Handy–Bessis bounds for the potential x³ − 0.25x² on x > 0

A particle is held in x > 0 by a hard wall, where ψ = 0. It has H = p² + V, with V = x³ − 0.25x² and ħ = 2m = 1. Bound the lowest level, E₀.

Bounds, including derived ones, are rounded outwards (lower ones down, upper ones up). Unless stated otherwise, widths come from the printed numbers.

The lowest state has no node, so μₜ = ∫xᵗψ dx are the moments of a positive measure. For a test function h, (H − E)h = R with
  R = −h″ + (x³ − 0.25x² − E)h.
At E = E₀, ∫Rψ dx = −σh(0), where σ = |ψ′| at x = 0. Taking h = xᵗ gives
  μₜ₊₃ − 0.25μₜ₊₂ − Eμₜ − t(t − 1)μₜ₋₂ + σδₜ₀ = 0
With μ₀ = 1, in terms of E, μ₁, μ₂ and μ₃,
  σ = E + 0.25μ₂ − μ₃
  μ₄ = Eμ₁ + 0.25μ₃
  μ₅ = (32 + 4Eμ₁ + 16Eμ₂ + μ₃)/16
  μ₆ = (32 + 384μ₁ + 4Eμ₁ + 16Eμ₂ + μ₃ + 64Eμ₃)/64

Their Hankel matrix must be positive, also when weighted by x. For instance,
  μ₂μ₄ − μ₃² = Eμ₁μ₂ + 0.25μ₂μ₃ − μ₃² ≥ 0
  μ₃μ₅ − μ₄² = 2μ₃ − E²μ₁² − 0.25Eμ₁μ₃ + Eμ₂μ₃ ≥ 0
Where that fails, some h has R > 0 and is not negative at a wall, which the integral above forbids at E₀. At E = 2,
  h = x³ − 5x² + 6.6x + 0.3
  h″ = 6x − 10
  R = x⁶ − 5.25x⁵ + 7.85x⁴ − 3.35x³ + 9.925x² − 19.2x + 9.4
R is positive for x > 0, with minimum 0.30 at x ≈ 0.913. As h > 0 too, the local energy E + R/h exceeds E, and E₀ > 2 (Barta).
At E = 3.5,
  h = x⁵ − 7x⁴ + 15x³ − 5.6x² − 9.2x + 0.04
  h″ = 20x³ − 84x² + 90x − 11.2
  R = x⁸ − 7.25x⁷ + 16.75x⁶ − 12.85x⁵ + 16.7x⁴ − 70.16x³ + 103.59x² − 57.8x + 11.06
R is positive for x > 0, with minimum 0.13 at x ≈ 1.45. Here h(0) = 0.04, and h changes sign at x ≈ 0.00434 and 2.21. Kept only where h < 0, so that hR < 0, the test function is a trial state of energy below E, so E₀ < 3.5.
The table has the best bounds found as more moments are used, each with an exactly checked h. Diagonalization guides the search for E. The interval's width is relative to the first excitation energy, E₁ − E₀ ≈ 5.81.

moments up to | matrix size | E₀ | width | seconds
x⁴ | 3 | ≥ −0.1 | — | 0.03
x⁶ | 4 | ≥ 2.4 | — | 0.04
x⁸ | 5 | [2.5, 3.41] | 0.16 | 0.05
x¹⁰ | 6 | [3.121, 3.41] | 0.050 | 0.06
x¹² | 7 | [3.130, 3.185] | 0.0095 | 0.07
x¹⁴ | 8 | [3.1657, 3.177] | 0.0019 | 0.08
x¹⁶ | 9 | [3.1689, 3.1707] | 3.1×10⁻⁴ | 0.1
x²⁰ | 11 | [3.169802, 3.169851] | 8.4×10⁻⁶ | 0.1
x²⁴ | 13 | [3.16981246, 3.1698142] | 3.0×10⁻⁷ | 0.2

With moments up to x¹⁰: leaving out the matrix weighted by x changes the unrounded width by less than 3%. Any positive factor may multiply both the measure and the test function, which changes the recursion. With moments up to x¹⁰, and factors scaled to the diagonalized state's size:

factor | E₀ | width
exp(−0.6x) | [3.08, 3.27] | 0.033
exp(−1.5x) | [3.06, 3.210] | 0.026
exp(−4x) | [2.97, 3.212] | 0.042
exp(−0.3x²) | [3.140, 3.184] | 0.0076
exp(−0.7x²) | [3.1691, 3.1744] | 9.1×10⁻⁴
exp(−2x²) | [−476.2, 3.8] | 83

With the factor exp(−0.7x²),
  R = −h″ + 2.8xh′ + (x³ − 2.21x² + 1.4 − E)h
  μₜ₊₃ − 2.21μₜ₊₂ + [1.4(2t + 1) − E]μₜ − t(t − 1)μₜ₋₂ + σδₜ₀ = 0
At E = 3.1,
  h = x⁵ − 10x⁴ + 25x³ − 10x² + 68x + 0.1
  h′ = 5x⁴ − 40x³ + 75x² − 20x + 68
  h″ = 20x³ − 120x² + 150x − 20
  R = x⁸ − 12.21x⁷ + 47.1x⁶ − 52.95x⁵ − 4.9x⁴ − 2.68x³ + 80.779x² − 75.2x + 19.83
R is positive for x > 0, with minimum 0.31 at x ≈ 0.635. Also h > 0, so E₀ > 3.1.
At E = 3.18,
  h = x⁵ + 0.7x⁴ − 7.1x³ − 0.1x² − 40.5x + 0.004
  h′ = 5x⁴ + 2.8x³ − 21.3x² − 0.2x − 40.5
  h″ = 20x³ + 8.4x² − 42.6x − 0.2
  R = x⁸ − 1.51x⁷ − 8.647x⁶ + 27.811x⁵ − 33.685x⁴ + 22.507x³ − 8.79084x² + 1.29x + 0.19288
R is positive for x > 0, with minimum 0.010 at x ≈ 0.719. Here h(0) = 0.004, and h changes sign at x ≈ 9.88×10⁻⁵ and 3.06, so E₀ < 3.18.

moments up to | E₀ with this factor | width | seconds
x⁴ | ≥ 1.3 | — | 0.2
x⁶ | [2.94, 3.63] | 0.12 | 0.05
x⁸ | [3.120, 3.179] | 0.010 | 0.05
x¹⁰ | [3.1691, 3.1744] | 9.1×10⁻⁴ | 0.06
x¹² | [3.16935, 3.16989] | 9.3×10⁻⁵ | 0.07
x¹⁴ | [3.169790, 3.169828] | 6.5×10⁻⁶ | 0.09
x¹⁶ | [3.1698120, 3.1698147] | 4.6×10⁻⁷ | 0.1
x²⁰ | [3.16981275, 3.16981278] | 5.2×10⁻⁹ | 0.1

Let E* be the lowest level for V = x³ − 0.125x². With test functions exp(−0.7x²) h,
  R = −h″ + 2.8xh′ + (x³ − 2.085x² + 1.4 − E)h
  μₜ₊₃ − 2.085μₜ₊₂ + [1.4(2t + 1) − E]μₜ − t(t − 1)μₜ₋₂ + σδₜ₀ = 0
  σ = −1.4 + E + 2.085μ₂ − μ₃
  μ₄ = −4.2μ₁ + Eμ₁ + 2.085μ₃
  μ₅ = (80000 − 350280μ₁ + 83400Eμ₁ − 280000μ₂ + 40000Eμ₂ + 173889μ₃)/40000
At E = 3,
  h = x³ − 0.3x² + 10x + 0.1
  h′ = 3x² − 0.6x + 10
  h″ = 6x − 0.6
  R = x⁶ − 2.385x⁵ + 10.6255x⁴ − 13.95x³ − 1.4085x² + 6x + 0.44
R is positive for x > 0, with minimum 0.24 at x ≈ 1.07. Also h > 0, so E* > 3.
At E = 3.33,
  h = x⁵ + 2x⁴ − 9x³ − 0.2x² − 55x + 0.01
  h′ = 5x⁴ + 8x³ − 27x² − 0.4x − 55
  h″ = 20x³ + 24x² − 54x − 0.4
  R = x⁸ − 0.085x⁷ − 13.17x⁶ + 30.635x⁵ − 36.043x⁴ + 36.455x³ − 24.75485x² + 6.15x + 0.3807
R is positive for x > 0, with minimum 0.053 at x ≈ 0.722. Here h(0) = 0.01, and h changes sign at x ≈ 1.82×10⁻⁴ and 3.01, so E* < 3.33.
Moments up to x²⁰ put E* in [3.31216335, 3.31216338], and E* − E₀ in [0.14235057, 0.14235063].